Is there a gap in a chain of 4 species with biased exchange?

Each site of an infinite chain has the states |0⟩, |1⟩, |2⟩, |3⟩, and H = Σhᵢ, where hᵢ acts on 2 consecutive sites as P₁ + P₂ + P₃ + P₄ + P₅ + P₆, with orthogonal projectors on
P₁: |01⟩ − 2|10⟩
P₂: 2|02⟩ − 3|20⟩
P₃: |03⟩ − 3|30⟩
P₄: |12⟩ − 4|21⟩
P₅: 2|13⟩ − 3|31⟩
P₆: |23⟩ − 2|32⟩
Bound Δ, the infimum of the positive spectrum over all finite defects and domain walls between zero-energy states.

All bounds are rounded outwards (lower ones down, upper ones up). The percentage width comes from the printed bounds, as does the factor after “at least”, which is rounded down.

The moves conserve the counts N(1), N(2) and N(3). Up to period 3, the repeating patterns on which no term acts are 0, 1, 2 and 3.

Upper bounds. H maps a finite defect in such patterns only to other shapes and positions of it, and any positive level among these is at least Δ (z is the Bloch phase per step, tried at ±1). A search of hundreds of defects for low levels gave these examples:
- …000 3 000… only hops, in steps of 1. On it 10H = 10 − 3z − 3z⁻¹. At z = 1 this is 2/5.
- …000 1 000… only hops, in steps of 1. On it 5H = 5 − 2z − 2z⁻¹. At z = 1 this is 1/5.
- …000 2 000… only hops, in steps of 1. On it 13H = 13 − 6z − 6z⁻¹. At z = 1 this is 1/13.

On 3 sites, h₁+h₂ splits the strings on which it acts into connected classes:
001 010 100 (and 3 more with this spectrum): [[1,−2,0], [−2,5,−2], [0,−2,4]]/5, eigenvalues 0, 3/5, 7/5
002 020 200 (and 3 more with this spectrum): [[4,−6,0], [−6,13,−6], [0,−6,9]]/13, eigenvalues 0, 7/13, 19/13
003 030 300 (and 1 more with this spectrum): [[1,−3,0], [−3,10,−3], [0,−3,9]]/10, eigenvalues 0, 7/10, 13/10
012 021 102 120 201 210 (and 1 more with this spectrum): [[286,−260,−442,0,0,0], [−260,1380,0,0,−510,0], [−442,0,1224,−510,0,0], [0,0,−510,830,0,−260], [0,−510,0,0,986,−442], [0,0,0,−260,−442,1924]]/1105, characteristic polynomial x(x − 2)(221x² − 442x + 168)², eigenvalues 0, 0.510 (×2), 1.49 (×2), 2
013 031 103 130 301 310 (and 1 more with this spectrum): [[66,−60,−52,0,0,0], [−60,103,0,0,−39,0], [−52,0,117,−39,0,0], [0,0,−39,157,0,−60], [0,−39,0,0,143,−52], [0,0,0,−60,−52,194]]/130, characteristic polynomial x(x − 2)(325x² − 650x + 289)², eigenvalues 0, (65 − 6√13)/65 (×2), (65 + 6√13)/65 (×2), 2
112 121 211 (and 1 more with this spectrum): [[1,−4,0], [−4,17,−4], [0,−4,16]]/17, eigenvalues 0, 13/17, 21/17

A short certificate, checked exactly, is M = {h₁,h₂} + ΣᵢΣ_P aᵢ(P) Pᵢ ≥ 0, where h = ΣP:
projector | a₁, a₂ | 1 − Σa
P₁ | 0.65, 0.29 | 0.06
P₂ | 0.55, 0.39 | 0.06
P₃ | 0.4, 0.54 | 0.06
P₄ | 0.47, 0.47 | 0.06
P₅ | 0.39, 0.55 | 0.06
P₆ | 0.3, 0.64 | 0.06
The anticommutators have total weight 1 at distance 1, as in H², and farther terms commute and have products ≥ 0. So the translates of M add up to at most H² − 0.06H, and Δ ≥ 0.06.

Lower bounds. Let εₘ be the least nonzero level of m consecutive terms with open ends. Terms more than 1 apart commute, so their products are ≥ 0, and ‖h‖ ≤ 1. Squaring the block and adding its translates, as Knabe did, then gives Δ ≥ (mεₘ − 1)/(m − 1). Gosset and Mozgunov's weights j(m + 1 − j) on the terms give (35/32)(ε₅ − 1/7) at m = 5. More flexibly, a semidefinite program makes Σᵢⱼhᵢhⱼ/(m − |i − j|) − γΣhᵢ/m + Y⊗1 − 1⊗Y ≥ 0 on the block, where Y acts on the excited states of m − 1 terms, within each class of strings that they connect. Over all translates Y cancels and only distant products are missing, so H² ≥ γH and Δ ≥ γ.
m | largest matrix | εₘ ≥ | in the class of | Knabe | Gosset–Mozgunov | unknowns in Y | γ | seconds
2 | 6 | 0.5102 | 012 | 0.0204 | 0.0204 | 6 | 0.0638 | 0.04
3 | 24 | 0.3232 | 0012 | none | 0.0322 | 96 | 0.07658 | 0.1
4 | 60 | 0.2352 | 00012 | none | 0.0419 | 1230 | 0.0769230 | 1
5 | 180 | 0.1874 | 000012 | none | 0.0487 | – | not run | 0.2

What mattered at m = 4. Each version of that inequality is limited by a worst block state (uncertified), whose products at distance 0, 1, … add up to about the best γ, in units of its energy. With Y = 0 it has 14, 36, 36, 14% of its energy on successive terms (averaged over degenerate states), whereas Y forces equal shares.
version | % of its energy in the leading parts of h | products by distance | γ
Y = 0 | P₂: 36.5, P₅: 36.5, P₄: 25.2, P₁: 0.9, the rest: 0.9 | 1.000, −1.020, 0.0004, ≈0 | none
no products beyond distance 1 | P₂: 44, P₅: 44, P₄: 11, P₁: <1, the rest: 1 | 1.0000, −0.9258 | 0.0741
full | P₂: 50, P₅: 50 | 1.0000, −0.9231, ≈0, ≈0 | 0.0769230

So 0.0769230 ≤ Δ ≤ 1/13, a width of under 0.001% of the upper bound. The level ε₅ exceeds Δ by a factor of at least 2.4.